Temple and Schur bounds for V₄ as a three-armed star

Site 1 is V⁴⁺ (s = 1/2); sites 2, 3, 4 are V³⁺ (s = 1). H = Σ J Sᵢ·Sⱼ over 3 bonds (model values, cm⁻¹):
J = 45 on 1–3
J = 40 on 1–2
J = 36 on 1–4
Bound E(S), the lowest energy of total spin S, and find the ground state's spin.

Bounds are rounded outwards (lower ones down, upper ones up), and the squared elements w and the terms of Schur's sum are rounded up. Errors and differences come from the printed numbers.

With S(…) summing spins, H is H₀ = 40 S₁·S(2,3,4) plus V = 5 S₁·S₃ − 4 S₁·S₄. If S(2,4) and S(2,3,4) have spins a and b, H₀ has Kambe's levels ε = −20 b(b+1) + 20 S(S+1) − 15. Piece by piece,
  5 S₁·S₃ ≥ −5×(1/2)×(1 + 1) = −5
  −4 S₁·S₄ ≥ −4×(1/2)×1 = −2
So V ≥ −5 − 2 = −7.

By Weyl, a sector's nth level is at least its nth ε − 7; ρ is this bound for n = 2. Its first Kambe state has ⟨H⟩ = η ≥ E, where each bond of V adds J × projection factors × the dot product of the groups it joins. V's squared elements w to other states follow from 6j symbols, and only nonzero ones are listed. Temple gives E ≥ η − Σw/(ρ − η) if η < ρ. The Schur complement gives E ≥ L if L < ρ and Σ w/(ε − 7 − L) ≤ η − L.

S = 5/2, 3 multiplets: (a, b) = (2, 3) at ε = −80, (1, 2) at 40, (2, 2) at 40.
  η = −80 + 5×(1/3)×(−2) − 4×(1/3)×(−2) = −242/3, between −80.666667 and −80.666666, and ρ = 33.
  To (1, 2) at 40: w = 4²×7/24 < 4.66667
  To (2, 2) at 40: w = (2×5 + 4)²×7/72 < 19.0556
  Temple: E ≥ −80.666667 − 23.72227/113.666666 ≥ −80.876.
  Schur: L = −80.875 works, as 4.66667/113.875 + 19.0556/113.875 ≤ 0.040981 + 0.167338 = 0.208319 ≤ 0.208333.

S = 3/2, 5 multiplets: (a, b) = (1, 2) at ε = −60, (2, 2) at −60, (0, 1) at 20, (1, 1) at 20, …
  η = −60 + 5×(1/2)×(−3/2) − 4×(1/4)×(−3/2) = −62.25. The lowest ε is degenerate, so Weyl's E ≥ −67 stands.

Diagonalization certifies −80.8629 ≤ E(5/2) ≤ −80.8628. Errors from that upper end, relative to η − E ≈ −80.666666 + 80.8628 = 0.196134, with Schur and Ritz keeping the lowest Kambe states exactly:
  Weyl: ≥ −87 (3129%)
  Temple: ≥ −80.876 (6.7%)
  1 state: ≥ −80.875 (6.2%), ≤ −80.666666 (100%)
Second-order perturbation theory, −80.666666 − 4.66667/120 − 19.0556/120 ≈ −80.8644, is too low by 0.82% of η − E.

For other spins Weyl gives E(1/2) ≥ −47 from (0, 1), E(7/2) ≥ 53 from (2, 3). So S = 5/2 is lowest, by between −67 + 80.8628 = 13.8628 and −62.25 + 80.8629 = 18.6129 cm⁻¹.